A sum of squares for the Ising model in a tilted field on an infinite chain with second-neighbour bonds

Each site has a spin ½ with Pauli matrices X, Y, Z, and a string is a product of these. H is the sum of h over all shifts of the site numbers. Enclose the ground-state energy per site, e₀, for
  (a) h = −Z₁Z₂ − Z₁Z₃ − 2X₁ − Z₁
  (b) h = 4Z₁Z₂ + Z₁Z₃ − 5X₁ − 2Z₁
  (c) h = 2Z₁Z₂ + 2Z₁Z₃ − 3X₁ − 2Z₁

Bounds are rounded outwards (lower ones down, upper ones up). Unless stated otherwise, percentages come from the rounded numbers as printed.

(a) Giving each term its own lowest eigenvalue, e₀ ≥ −5. The aim is to write the energy as a constant plus squares A†A, whose means cannot be negative. H is unchanged by shifts. Average the ground state over them, and write ≃ between operators that then have equal means. In A†A, two strings with real coefficients leave a cross term only if they commute, and a relative factor i reverses that. Take
  A₁ = 1 + Z₁Z₂ − 4Z₂Z₃ + 2Z₂ + 2iZ₂Y₃
    A₁†A₁ = 26 + 2Z₁Z₂ − 8Z₂Z₃ + 4Z₂ − 8Z₁Z₃ + 4Z₁ − 16Z₃ − 16X₃ ≃ 26 − 6Z₁Z₂ − 8Z₁ − 8Z₁Z₃ − 16X₁
Let W = A₁†A₁, and compare it with the energy term by term:
operator | coefficient in W | in 8h
Z₁Z₂ | −6 | −8
Z₁Z₃ | −8 | −8
X₁ | −16 | −16
Z₁ | −8 | −8
1 | 26 | 0
So 8h ≃ W − 26 − 2Z₁Z₂. As ⟨W⟩ ≥ 0 and no string's mean exceeds 1 in size, e₀ ≥ (−26 − 2)/8 = −7/2 = −3.5.

For an upper bound, take these blocks side by side (unnormalized, with Z = 1 on ↑), repeated every two sites:
  5|↑⟩ + |↓⟩ on site 1, with ⟨X₁⟩ = 5/13, ⟨Z₁⟩ = 12/13
  5|↑⟩ + |↓⟩ on site 2, with ⟨X₂⟩ = 5/13, ⟨Z₂⟩ = 12/13
A term's mean is the product of its parts' means in the blocks. The terms of h and of its shift by 1 give e₀ ≤ [−(12/13)·(12/13) − (12/13)·(12/13) − 2·(5/13) − 12/13 − (12/13)·(12/13) − (12/13)·(12/13) − 2·(5/13) − 12/13]/2 = −574/169 ≤ −3.3964.

Hence −3.5 ≤ e₀ ≤ −3.3964, a gap of 3.1% of the trial energy's depth below the spectrum's mean (at 0). A ring of 12 sites gives −3.400 (uncertified).

(b) Term by term, e₀ ≥ −12. Average as before. Take
  A₁ = 1 − X₁
    A₁² = 2 − 2X₁
  A₂ = 2 + 2Z₁Z₃ + 4Z₂Z₃ − Z₃ − 4iY₂Z₃
    A₂†A₂ = 41 + 8Z₁Z₃ + 16Z₂Z₃ − 4Z₃ + 16Z₁Z₂ − 4Z₁ − 8Z₂ − 32X₂ ≃ 41 + 8Z₁Z₃ + 32Z₁Z₂ − 16Z₁ − 32X₁
Let W = 4A₁² + A₂†A₂:
operator | in W | in 8h
Z₁Z₂ | 32 | 32
Z₁Z₃ | 8 | 8
X₁ | 4·(−2) − 32 = −40 | −40
Z₁ | −16 | −16
1 | 4·2 + 41 = 49 | 0
So 8h ≃ W − 49. As ⟨W⟩ ≥ 0, e₀ ≥ −49/8 = −6.125.

For an upper bound, take the state, repeated every two sites:
  4|↑↑⟩ + 5|↑↓⟩ + 5|↓↑⟩ + 3|↓↓⟩ on sites 2 and 3, with ⟨X₂⟩ = ⟨X₃⟩ = 14/15, ⟨Z₂⟩ = ⟨Z₃⟩ = 7/75, ⟨Z₂Z₃⟩ = −1/3
The terms of h and of its shift by 1 give e₀ ≤ [4·(7/75)·(7/75) + (7/75)·(7/75) − 5·(14/15) − 2·(7/75) + 4·(−1/3) + (7/75)·(7/75) − 5·(14/15) − 2·(7/75)]/2 ≤ −5.4938.

Hence −6.125 ≤ e₀ ≤ −5.4938, a gap of 11% of the trial energy's depth below the spectrum's mean (at 0). A ring of 12 sites gives −5.780. Of the unrounded lower bound's slack in that ring, in shares rounded to add up, the squares in turn hold 32%, 68%.

(c) Term by term, e₀ ≥ −9. Average as before. Take
  A₁ = 3Z₂Z₃ + 6Z₃Z₄ + X₃ − Z₃ − iY₁Z₃ − 6iZ₃Y₄
    A₁†A₁ = 84 + 36Z₂Z₄ − 6Z₂ − 12Z₄ − 72X₄ − 2Y₁Y₃ − 12Y₃Y₄ + 12Y₁Y₄ ≃ 84 + 36Z₁Z₃ − 18Z₁ − 72X₁ − 2Y₁Y₃ − 12Y₁Y₂ + 12Y₁Y₄
  A₂ = 9 + 6Z₁Z₃ + 4Z₂Z₃ − 7X₃ − 3Z₃ − iY₁Z₃ − 2iY₂Z₃ + 2iZ₃Y₄
    A₂†A₂ = 200 + 108Z₁Z₃ + 72Z₂Z₃ − 126X₃ − 54Z₃ + 48Z₁Z₂ − 36Z₁ − 12X₁ − 24Z₂ − 16X₂ + 14Y₁Y₃ + 28Y₂Y₃ − 28Y₃Y₄ + 4Y₁Y₂ − 4Y₁Y₄ − 8Y₂Y₄ ≃ 200 + 108Z₁Z₃ + 120Z₁Z₂ − 154X₁ − 114Z₁ + 6Y₁Y₃ + 4Y₁Y₂ − 4Y₁Y₄
Let W = A₁†A₁ + 3A₂†A₂:
operator | in W | in 180h
Z₁Z₂ | 3·120 = 360 | 360
Z₁Z₃ | 36 + 3·108 = 360 | 360
X₁ | −72 + 3·(−154) = −534 | −540
Z₁ | −18 + 3·(−114) = −360 | −360
Y₁Y₃ | −2 + 3·6 = 16 | 0
Y₁Y₂ | −12 + 3·4 = 0 | 0
Y₁Y₄ | 12 + 3·(−4) = 0 | 0
1 | 84 + 3·200 = 684 | 0
So 180h ≃ W − 684 − 6X₁ − 16Y₁Y₃. Thus e₀ ≥ (−684 − 6 − 16)/180 = −353/90 ≥ −3.9223.

For an upper bound, take the state, repeated every two sites:
  5|↑↑⟩ + 5|↑↓⟩ + 5|↓↑⟩ + 3|↓↓⟩ on sites 2 and 3, with ⟨X₂⟩ = ⟨X₃⟩ = 20/21, ⟨Z₂⟩ = ⟨Z₃⟩ = 4/21, ⟨Z₂Z₃⟩ = −4/21
The terms of h and of its shift by 1 give e₀ ≤ [2·(4/21)·(4/21) + 2·(4/21)·(4/21) − 3·(20/21) − 2·(4/21) + 2·(−4/21) + 2·(4/21)·(4/21) − 3·(20/21) − 2·(4/21)]/2 = −488/147 ≤ −3.3197.

Hence −3.9223 ≤ e₀ ≤ −3.3197, a gap of 18% of the trial energy's depth below the spectrum's mean (at 0). A ring of 12 sites gives −3.633. The squares hold 13%, 62%, and the leftover terms 25%.